A one-dimensional cluster A₂B₂ with contact forces

The real line holds two bosons A of mass 2 and two bosons B of mass 1. H = Σpᵢ²/2mᵢ + Σgᵢⱼδ(xᵢ − xⱼ) over six pairs (ħ = 1), where g(AA) = 1, g(AB) = −2 and g(BB) = 1. Is A₂B₂ stable, and where is the bottom E of its spectrum?

Decimal bounds, including those on the margin of stability, are rounded outwards (lower ones down, upper ones up). Percentages come from the printed bounds.

A pair of reduced mass μ has the cusp exp(−κ|x|), with κ = −μg: κ(AA) = −1 × 1 = −1, κ(AB) = 2 × 2/3 = 4/3 and κ(BB) = −1 × 1/2 = −1/2. So AB is bound at −½ × 4/3 × 2 = −4/3.

Hall–Post: the internal kinetic energy is the sum of the pairs' relative ones with weights (mᵢ + mⱼ)/6, and each weight divides that pair's energy. Dropping the AA and BB repulsion leaves E ≥ −4 × (4/3)/(1/2) = −32/3 ≥ −10.6667.

Barta: E is at least the least Hψ/ψ of any positive ψ. The product ψ of the six cusps cancels every δ, and decays in each gap at the rate a = Σκ of the pairs spanning it. With vᵢ = −∂ᵢ ln ψ/mᵢ, the four orderings up to reflection have
ordering | a | v | Hψ/ψ = −Σ½mv² | probability, rounded to sum to 1
AABB | 5/3, 16/3, 13/6 | −5/6, −11/6, 19/6, 13/6 | −25/36 − 121/36 − 361/72 − 169/72 = −137/12 | 0.0971
ABAB | 5/3, 7/6, 13/6 | −5/6, 1/2, −1/2, 13/6 | −25/36 − 1/8 − 1/4 − 169/72 = −41/12 | 0.4438
ABBA | 5/3, 7/6, 5/3 | −5/6, 1/2, −1/2, 5/6 | −25/36 − 1/8 − 1/8 − 25/36 = −59/36 | 0.2884
BAAB | 13/6, 7/6, 13/6 | −13/6, 1/2, −1/2, 13/6 | −169/72 − 1/4 − 1/4 − 169/72 = −187/36 | 0.1707
The least value, in AABB, proves E ≥ −137/12 ≥ −11.4167. The probabilities go as 1/Πa, halved for ABBA and BAAB with no separate mirror image, and averaging with their unrounded values gives E ≤ −3.9839.

The v need not be a gradient. Squaring ∂ᵢ + mᵢvᵢ proves E ≥ −max Σ½mv² whenever the separation speeds of two neighbours, before and after their exchange, add up to at least −2g: −2 for AA, 4 for AB and −2 for BB. The optimum rounds to this, with v reversed and negated in mirror images.
ordering | v | Σ½mv²
AABB | −0.34, −1.34, 2.19, 1.19 | 5.0173
ABAB | −1.48, −0.11, 0.36, 2.32 | 5.01725
ABBA | −1.54, 0.5, −0.5, 1.54 | 4.9932
BAAB | −2.13, 0.5, −0.5, 2.13 | 5.0369
In ABAB, for instance, AB has 1.37 + 2.63 = 4 with BAAB, BA has 0.47 + 3.53 = 4 with AABB and AB has 1.96 + 2.04 = 4 with ABBA. Hence E ≥ −5.0369.

For an upper bound, let the rate in a gap depend freely on the two groups that it separates: a = 2.3 for A–AB₂, 2.1 for B–A₂B, 4.6 for A₂–B₂ and 2 for AB–AB.
ordering | probability | v | Σ½mv² | contacts Σga
AABB | 0.1783 | −1.15, −1.15, 2.5, 2.1 | 7.975 | 2.3 − 9.2 + 2.1 = −4.8
ABAB | 0.4100 | −1.15, 0.3, −0.05, 2.1 | 3.575 | −4.6 − 4 − 4.2 = −12.8
ABBA | 0.1872 | −1.15, 0.3, −0.3, 1.15 | 2.735 | −4.6 + 2 − 4.6 = −7.2
BAAB | 0.2245 | −2.1, 0.05, −0.05, 2.1 | 4.415 | −4.2 + 2 − 4.2 = −6.4
The unrounded entries give E ≤ −4.4978, and sums of 3, 8 and 24 such functions, with identical particles told apart and then symmetrized, give −4.5661, −4.6309 and −4.6492 (1.4 s).

Against E ≤ −4.6492, relative gaps are 129% for Hall–Post, 146% for Barta and 7.9% for the unrounded v, whose bound is −5.0188 (10 ms). Dropping the AA repulsion lowers that to −5.831. Dropping the BB repulsion lowers that to −5.874. Uncertified, the optimum's multipliers (and the trial state) give probability 0.336 (0.413) to ABAB, 0.304 (0.217) to AABB and 0.233 (0.212) to BAAB, the trial state's three likeliest orderings, while ⟨δ⟩ is 0.47 (0.79) for AA, 1.40 (1.36) for AB and 0.69 (0.75) for BB.

The same bound on the fragments gives thresholds of at least −2.6894 for B + A₂B, −8/3 for AB + AB, at least −2.2500 for A + AB₂ and 0 for A₂ + B₂. So A₂B₂ is stable, by at least 1.9598, or about 42% of |E|.